From DQ towards DQG, one inequality at a time: the phosphinomethyl anion (H₂CPH₂⁻), (4e, 4o)

The model geometry is C1, with these bond lengths in Å: C–P 1.74; C–H1 1.09; C–H2 1.10; P–H3 1.45; P–H4 1.49. Angles: H1–C–P 113°, H2–C–P 122°, H3–P–C 105°, H4–P–C 113°. Dihedrals: H1–C–P–H3 −160°, H2–C–P–H3 58°, H4–P–C–H1 106°. H is the Coulomb Hamiltonian of 4 electrons in the 4 natural orbitals of a singlet CASSCF/cc-pVDZ solution, with 11 inner orbitals kept full. This finite model is defined by its integrals in double precision, and its lower bounds say nothing about the continuum.

Orbitals (main atomic weights):
1: σ(C–H2); H2 1s 47%, C 2p 41%
2: σ(P–H3); H3 1s 54%, P 3p 37%
3: σ*(P–H3); H3 1s 42%, P 3p 38%
4: σ*(C–H2); H2 1s 49%, C 2p 28%

The determinant Φ with occupations |2200⟩ lies at −380.8396 hartree. E is H's lowest singlet eigenvalue, in millihartree (mEh) from there, and −E will be called the correlation energy. Starting from the DQ lower bound, how much does each short violated inequality of type G buy?

Energy bounds are rounded outwards (lower ones down, upper ones up). The gaps and percentages that follow come from the printed numbers.

⟨H⟩ is linear in the one- and two-electron density matrices (the moments), so its minimum under conditions that every state obeys is a lower bound, here certified in interval arithmetic. The minimizing moments are called the optimum. With annihilators a, occupations n = a†a and their total N, ⟨B†B⟩ ≥ 0 for any linear combination B of monomials aa (D), a†a† (Q) or a†a (G). The moments are spin-invariant, and obey the sum rules ⟨X(N − 4)⟩ = ⟨XS_z⟩ = 0 for X = 1 or a†a.

Full CI (20 singlet functions) gives a state Ψ with the leading weights |2200⟩ 0.981, |2020⟩ 0.0099, |0202⟩ 0.0084, |0211⟩ 0.00025, |2011⟩ 0.00021 and occupations 1.982, 1.979, 0.021, 0.018. Ψ proves E ≤ −29.6182 and is numerically exact, so a lower bound's gap to that is its own slack. DQ gives E ≥ −39.99, a gap of 35% of the correlation energy, and DQG gives E ≥ −29.6333 (0.051%, in 0.04 s). Each step below finds a few monomials that expose a violation in the last optimum, imposes the condition on all their combinations (a small block of its matrix), and minimizes again. Progress is given as a share of the way from DQ to DQG. Moments are uncertified, and those of the DQ optimum include the occupations 1.979, 1.979, 0.021, 0.021.

Step 1. The optimum violates G on orbitals 1 [σ(C–H2)], 2 [σ(P–H3)], 3 [σ*(P–H3)] and 4 [σ*(C–H2)]. Take B₁ = a†₄↓a₁↓, B₂ = a†₃↑a₂↑ and B₃ = a†₁↑a₄↑.
rounded mean of | Ψ | DQ
B₁†B₁ = n₁↓(1−n₄↓) = n₁↓ − n₁↓n₄↓ | 0.991 | 0.990
B₂†B₂ = n₂↑(1−n₃↑) = n₂↑ − n₂↑n₃↑ | 0.989 | 0.990
B₃†B₃ = (1−n₁↑)n₄↑ = n₄↑ − n₁↑n₄↑ | 0.009 | 0.010
B₁†B₂ = a†₁↓a₄↓a†₃↑a₂↑ = −a†₁↓a†₃↑a₄↓a₂↑ | 0.001 | 0.000
B₁†B₃ = a†₁↓a₄↓a†₁↑a₄↑ = a†₁↑a†₁↓a₄↓a₄↑ | −0.091 | −0.120
B₂†B₃ = a†₂↑a₃↑a†₁↑a₄↑ = −a†₁↑a†₂↑a₄↑a₃↑ | −0.004 | −0.101
For B = B₁ + B₂ + 7B₃, the last column gives ⟨B†B⟩ = 0.990 + 0.990 + 49×0.010 + 2×0.000 − 14×0.120 − 14×0.101 = −0.624, against 1.093 in Ψ. Then E ≥ −33.90, up by 6.09, and 59% of the way.

Step 2. The optimum violates G on orbitals 1 [σ(C–H2)], 2 [σ(P–H3)], 3 [σ*(P–H3)] and 4 [σ*(C–H2)]. Take B₁ = a†₃↓a₂↓, B₂ = a†₂↑a₃↑ and B₃ = a†₁↑a₄↑.
rounded mean of | Ψ | after step 1
B₁†B₁ = n₂↓(1−n₃↓) = n₂↓ − n₂↓n₃↓ | 0.989 | 0.989
B₂†B₂ = (1−n₂↑)n₃↑ = n₃↑ − n₂↑n₃↑ | 0.010 | 0.011
B₃†B₃ = (1−n₁↑)n₄↑ = n₄↑ − n₁↑n₄↑ | 0.009 | 0.010
B₁†B₂ = a†₂↓a₃↓a†₂↑a₃↑ = a†₂↑a†₂↓a₃↓a₃↑ | −0.100 | −0.105
B₁†B₃ = a†₂↓a₃↓a†₁↑a₄↑ = −a†₁↑a†₂↓a₄↑a₃↓ | −0.002 | −0.047
B₂†B₃ = a†₃↑a₂↑a†₁↑a₄↑ = −a†₁↑a†₃↑a₄↑a₂↑ | 0.001 | −0.009
For B = B₁ + 5B₂ + 4B₃, the last column gives ⟨B†B⟩ = 0.989 + 25×0.011 + 16×0.010 − 10×0.105 − 8×0.047 − 40×0.009 = −0.362, against 0.407 in Ψ. Then E ≥ −33.17, up by 0.73, and 66% of the way.

Step 3. The optimum violates G on orbital 1 [σ(C–H2)]. For B = a†₁↑a₁↓, B†B = (1−n₁↑)n₁↓ = n₁↓ − n₁↑n₁↓ has the mean 0.0002 in Ψ, but −0.0011 in that optimum. Then E ≥ −32.97, up by 0.20, and 68% of the way.

Step 4. The optimum violates G on orbitals 2 [σ(P–H3)] and 4 [σ*(C–H2)]. Take B₁ = a†₂↑a₂↓ and B₂ = a†₄↑a₄↓.
rounded mean of | Ψ | after step 3
B₁†B₁ = (1−n₂↑)n₂↓ = n₂↓ − n₂↑n₂↓ | 0.0002 | −0.0001
B₂†B₂ = (1−n₄↑)n₄↓ = n₄↓ − n₄↑n₄↓ | 0.0002 | −0.0007
B₁†B₂ = a†₂↓a₂↑a†₄↑a₄↓ = a†₂↓a†₄↑a₄↓a₂↑ | 0.0000 | 0.0021
The last column's −0.0007 for B₂ is already impossible, and the cross term makes it worse. For B = B₁ − B₂, ⟨B†B⟩ = −0.0001 − 0.0007 − 2×0.0021 = −0.0050, against 0.0004 in Ψ. Then E ≥ −32.69, up by 0.28, and 70% of the way.

Step 5. The optimum violates G on orbitals 1 [σ(C–H2)], 2 [σ(P–H3)], 3 [σ*(P–H3)] and 4 [σ*(C–H2)]. Take B₁ = a†₄↓a₁↓, B₂ = a†₃↓a₂↓ and B₃ = a†₂↑a₃↑.
rounded mean of | Ψ | after step 4
B₁†B₁ = n₁↓(1−n₄↓) = n₁↓ − n₁↓n₄↓ | 0.9910 | 0.9898
B₂†B₂ = n₂↓(1−n₃↓) = n₂↓ − n₂↓n₃↓ | 0.9894 | 0.9892
B₃†B₃ = (1−n₂↑)n₃↑ = n₃↑ − n₂↑n₃↑ | 0.0102 | 0.0107
B₁†B₂ = a†₁↓a₄↓a†₃↓a₂↓ = −a†₁↓a†₃↓a₄↓a₂↓ | 0.0006 | 0.0030
B₁†B₃ = a†₁↓a₄↓a†₂↑a₃↑ = −a†₁↓a†₂↑a₄↓a₃↑ | −0.0024 | −0.0541
B₂†B₃ = a†₂↓a₃↓a†₂↑a₃↑ = a†₂↑a†₂↓a₃↓a₃↑ | −0.0995 | −0.0990
For B = B₁ + 2B₂ + 16B₃, the last column gives ⟨B†B⟩ = 0.9898 + 4×0.9892 + 256×0.0107 + 4×0.0030 − 32×0.0541 − 64×0.0990 = −0.3694, against 1.1174 in Ψ. Then E ≥ −32.03, up by 0.66, and 77% of the way.

Step 6. The optimum violates G on orbitals 1 [σ(C–H2)], 2 [σ(P–H3)], 3 [σ*(P–H3)] and 4 [σ*(C–H2)]. Take B₁ = a†₃↑a₂↑, B₂ = a†₂↓a₃↓ and B₃ = a†₁↑a₄↑.
rounded mean of | Ψ | after step 5
B₁†B₁ = n₂↑(1−n₃↑) = n₂↑ − n₂↑n₃↑ | 0.9894 | 0.9889
B₂†B₂ = (1−n₂↓)n₃↓ = n₃↓ − n₂↓n₃↓ | 0.0102 | 0.0110
B₃†B₃ = (1−n₁↑)n₄↑ = n₄↑ − n₁↑n₄↑ | 0.0087 | 0.0095
B₁†B₂ = a†₂↑a₃↑a†₂↓a₃↓ = a†₂↑a†₂↓a₃↓a₃↑ | −0.0995 | −0.0974
B₁†B₃ = a†₂↑a₃↑a†₁↑a₄↑ = −a†₁↑a†₂↑a₄↑a₃↑ | −0.0036 | −0.0332
B₂†B₃ = a†₃↓a₂↓a†₁↑a₄↑ = −a†₁↑a†₃↓a₄↑a₂↓ | 0.0007 | −0.0025
For B = B₁ + 7B₂ + 4B₃, the last column gives ⟨B†B⟩ = 0.9889 + 49×0.0110 + 16×0.0095 − 14×0.0974 − 8×0.0332 − 56×0.0025 = −0.0893, against 0.2458 in Ψ. Then E ≥ −31.98, up by 0.05, and 77% of the way.

Step 7. The optimum violates G on orbitals 1 [σ(C–H2)], 3 [σ*(P–H3)] and 4 [σ*(C–H2)]. Take B₁ = a†₄↓a₁↓, B₂ = n₃↑ and B₃ = a†₁↑a₄↑.
rounded mean of | Ψ | after step 6
B₁†B₁ = n₁↓(1−n₄↓) = n₁↓ − n₁↓n₄↓ | 0.9910 | 0.9905
B₂†B₂ = n₃↑ | 0.0104 | 0.0111
B₃†B₃ = (1−n₁↑)n₄↑ = n₄↑ − n₁↑n₄↑ | 0.0087 | 0.0094
B₁†B₂ = n₃↑a†₁↓a₄↓ | 0.0000 | −0.0038
B₁†B₃ = a†₁↓a₄↓a†₁↑a₄↑ = a†₁↑a†₁↓a₄↓a₄↑ | −0.0915 | −0.0910
B₂†B₃ = n₃↑a†₁↑a₄↑ | 0.0000 | −0.0047
For B = B₁ + 4B₂ + 9B₃, the last column gives ⟨B†B⟩ = 0.9905 + 16×0.0111 + 81×0.0094 − 8×0.0038 − 18×0.0910 − 72×0.0047 = −0.0773, against 0.2151 in Ψ. Then E ≥ −31.96, up by 0.02, and 78% of the way.

Step 8. The optimum violates G on orbitals 1 [σ(C–H2)], 2 [σ(P–H3)] and 3 [σ*(P–H3)]. Take B₁ = a†₃↑a₂↓, B₂ = a†₂↑a₃↓ and B₃ = a†₁↑a₁↓.
rounded mean of | Ψ | after step 7
B₁†B₁ = n₂↓(1−n₃↑) = n₂↓ − n₂↓n₃↑ | 0.9894 | 0.9889
B₂†B₂ = (1−n₂↑)n₃↓ = n₃↓ − n₂↑n₃↓ | 0.0102 | 0.0110
B₃†B₃ = (1−n₁↑)n₁↓ = n₁↓ − n₁↑n₁↓ | 0.0002 | 0.0000
B₁†B₂ = a†₂↓a₃↑a†₂↑a₃↓ = −a†₂↑a†₂↓a₃↓a₃↑ | 0.0995 | 0.0964
B₁†B₃ = a†₂↓a₃↑a†₁↑a₁↓ = a†₁↑a†₂↓a₃↑a₁↓ | 0.0000 | 0.0016
B₂†B₃ = a†₃↓a₂↑a†₁↑a₁↓ = a†₁↑a†₃↓a₂↑a₁↓ | 0.0000 | 0.0016
For B = B₁ − 8B₂ + 13B₃, the last column gives ⟨B†B⟩ = 0.9889 + 64×0.0110 + 169×0.0000 − 16×0.0964 + 26×0.0016 − 208×0.0016 = −0.1407, against 0.0840 in Ψ. Then E ≥ −31.95, up by 0.01, and 78% of the way.

Step 9. The optimum violates G on orbitals 1 [σ(C–H2)] and 2 [σ(P–H3)]. Take B₁ = a†₁↑a₂↓ and B₂ = a†₂↑a₂↓.
rounded mean of | Ψ | after step 8
B₁†B₁ = (1−n₁↑)n₂↓ = n₂↓ − n₁↑n₂↓ | 0.00861 | 0.00155
B₂†B₂ = (1−n₂↑)n₂↓ = n₂↓ − n₂↑n₂↓ | 0.00016 | 0.00000
B₁†B₂ = −n₂↓a†₂↑a₁↑ | 0.00075 | 0.00081
In the last column B₂ has a mean square of about zero, which by Cauchy–Schwarz leaves no room for such a cross term. For B = B₁ − 2B₂, ⟨B†B⟩ = 0.00155 + 4×0.00000 − 4×0.00081 = −0.00169, against 0.00625 in Ψ. Then E ≥ −31.89, up by 0.06, and 78% of the way.

Step 10. The optimum violates G on orbitals 1 [σ(C–H2)], 2 [σ(P–H3)], 3 [σ*(P–H3)] and 4 [σ*(C–H2)]. Take B₁ = a†₄↓a₁↓, B₂ = a†₃↓a₂↓ and B₃ = a†₁↑a₄↑.
rounded mean of | Ψ | after step 9
B₁†B₁ = n₁↓(1−n₄↓) = n₁↓ − n₁↓n₄↓ | 0.9910 | 0.9904
B₂†B₂ = n₂↓(1−n₃↓) = n₂↓ − n₂↓n₃↓ | 0.9894 | 0.9889
B₃†B₃ = (1−n₁↑)n₄↑ = n₄↑ − n₁↑n₄↑ | 0.0087 | 0.0095
B₁†B₂ = a†₁↓a₄↓a†₃↓a₂↓ = −a†₁↓a†₃↓a₄↓a₂↓ | 0.0006 | 0.0003
B₁†B₃ = a†₁↓a₄↓a†₁↑a₄↑ = a†₁↑a†₁↓a₄↓a₄↑ | −0.0915 | −0.0913
B₂†B₃ = a†₂↓a₃↓a†₁↑a₄↑ = −a†₁↑a†₂↓a₄↑a₃↓ | −0.0024 | −0.0413
For B = 2B₁ + B₂ + 20B₃, the last column gives ⟨B†B⟩ = 4×0.9904 + 0.9889 + 400×0.0095 + 4×0.0003 − 80×0.0913 − 40×0.0413 = −0.2043, against 1.0198 in Ψ. Then E ≥ −31.82, up by 0.07, and 79% of the way.

Some later steps, taken in the same way:
step | type | the block's lowest eigenvalue | E ≥ | of the way | gap over −E
15 | G | −0.000027 | −31.75 | 80% | 7.2%
16 | G | −0.000019 | −31.75 | 80% | 7.2%

At step 10, withdrawing the block of step 1, 2, 3, 4, 5, 6, 7, 8, 9 or 10 would cost 0.60, 0.17, under 0.01, under 0.01, 0.19, 0.09, 0.02, 0.01, 0.10 or 0.07 mEh. After step 16 the search finds nothing more to add. After step 16, the whole matrix still has an eigenvalue of −0.024 in G.